A two-dimensional donor in a disc with a magnetic field, a flux line and a Neumann wall: local-energy bounds

In effective atomic units, H = ½(−i∇ + A)² − 1/r acts in the 2D continuum region r < 1.5, with ∂ψ/∂r = 0 at r = 1.5. The vector potential A_φ = 2r + 0.25/r describes a uniform field B = 4 and a line of 0.25 flux quanta at the centre. States go as e^(imφ). The wave function is regular at r = 0. Bound E, the lowest level with m = −2, from both sides. Levels are counted within that sector.

Bounds are rounded outwards (lower ones down, upper ones up). Gaps come from the printed numbers.

Here ½(m/r + A_φ)² = (49/32)/r² − 3.5 + 2r², so the kinetic energy has angular momentum 7/4.

Put r = 1.5x and write the radial function as r^(7/4) f(x). On 0 < x < 1,
  Hf = [−4x f″ − 18f′ − (12 + 63x − 81x³)f]/(18x).
The boundary condition is f′(1) = −(7/4)f(1). If f > 0 inside, E lies between the extremes of the local energy e = Hf/f (Barta). For e to stay finite, f needs f′(0) = −(2/3)f(0) (the cusp).

For f = a₀ + a₁x + a₂x² that means 2a₀ + 3a₁ = 0 and 7a₀ + 11a₁ + 15a₂ = 0, so f = 45 − 30x + x². Then e = (−2519 + 1878x + 3582x² − 2430x³ + 81x⁴)/(810 − 540x + 18x²), which is least at x = 0 and greatest at x = 1, so −3.11 ≤ E ≤ 37/18.

Degree 4 allows:
  f = 24 − 16x − 33x² + 41x³ − 12x⁴,
  f′ = −16 − 66x + 123x² − 48x³,
  f″ = −66 + 246x − 144x²,
  18x·Hf = 132x − 1794x² + 4971x³ − 3735x⁴ − 1917x⁵ + 3321x⁶ − 972x⁷,
  e = (44 − 598x + 1657x² − 1245x³ − 639x⁴ + 1107x⁵ − 324x⁶)/(144 − 96x − 198x² + 246x³ − 72x⁴).
Expand both polynomials in x^j(1 − x)^(6 − j):
j | numerator | denominator | ratio
0 | 44 | 144 | 0.306
1 | −334 | 768 | −0.435
2 | −673 | 1482 | −0.454
3 | 283 | 1374 | 0.206
4 | 248 | 678 | 0.366
5 | −4 | 186 | −0.022
6 | 2 | 24 | 0.083
The denominators are positive, so f has no other zero and e is a weighted mean of the ratios. Rows 2 and 4, rounded outwards, prove −0.455 ≤ E ≤ 0.366. Subdivision sharpens that to −0.219 ≤ E ≤ 0.306, with e least near x = 0.30.

Degree 6 does better:
  f = 51 − 34x − 65x² + 37x³ + 81x⁴ − 87x⁵ + 25x⁶,
  f′ = −34 − 130x + 111x² + 324x³ − 435x⁴ + 150x⁵,
  f″ = −130 + 222x + 972x² − 1740x³ + 750x⁴,
  18x·Hf = 55x + 36x² − 1938x³ + 8733x⁴ − 15024x⁵ + 8178x⁶ + 4986x⁷ − 7047x⁸ + 2025x⁹,
  e = (55 + 36x − 1938x² + 8733x³ − 15024x⁴ + 8178x⁵ + 4986x⁶ − 7047x⁷ + 2025x⁸)/(918 − 612x − 1170x² + 666x³ + 1458x⁴ − 1566x⁵ + 450x⁶).
Expand both polynomials in x^j(1 − x)^(8 − j):
j | numerator | denominator | ratio
0 | 55 | 918 | 0.060
1 | 476 | 6732 | 0.071
2 | −146 | 20250 | −0.007
3 | 941 | 32202 | 0.029
4 | 4681 | 30078 | 0.156
5 | 992 | 17514 | 0.057
6 | −68 | 6462 | −0.011
7 | 92 | 1404 | 0.066
8 | 4 | 144 | 0.028
Rows 6 and 4 prove −0.011 ≤ E ≤ 0.156. Subdivision sharpens that to 0.027 ≤ E ≤ 0.065, with e least at x = 1.

The next level in the sector is Δ ≈ 5.90 higher. Polynomials fitted to flatten e about a numerical solution's energy, checked exactly, give:
degree | lower | upper | gap/Δ | seconds
4 | −0.20 | 0.33 | 0.090 | 0.007
6 | 0.041 | 0.055 | 0.0024 | 0.01
8 | 0.0477 | 0.0493 | 2.7e-4 | 0.01
10 | 0.048462 | 0.048525 | 1.1e-5 | 0.02
13 | 0.04849384 | 0.04849397 | 2.2e-8 | 0.02

At E ≈ 0.04849 the eigenfunction's series begins 1 − 0.667x − 1.27x² + 0.741x³ + 1.28x⁴ − 0.686x⁵, and f/51 begins 1 − 0.667x − 1.27x² + 0.725x³ + 1.59x⁴ − 1.71x⁵. The printed f of degree 6 has ⟨r⟩ ≈ 1.098, against 1.099 for the eigenfunction (both uncertified). Its bounds are 0.0064 Δ apart, while its mean energy is only 2.2e-6 Δ above E (from unrounded values).

The sector's lowest level of H + gr² is concave in g, with slope ⟨r²⟩. Local-energy bounds put it above 0.1759 at g = 0.1, above −0.0800 at g = −0.1 and below 0.0485 at g = 0. The two chords give 1.274 ≤ ⟨r²⟩ ≤ 1.285.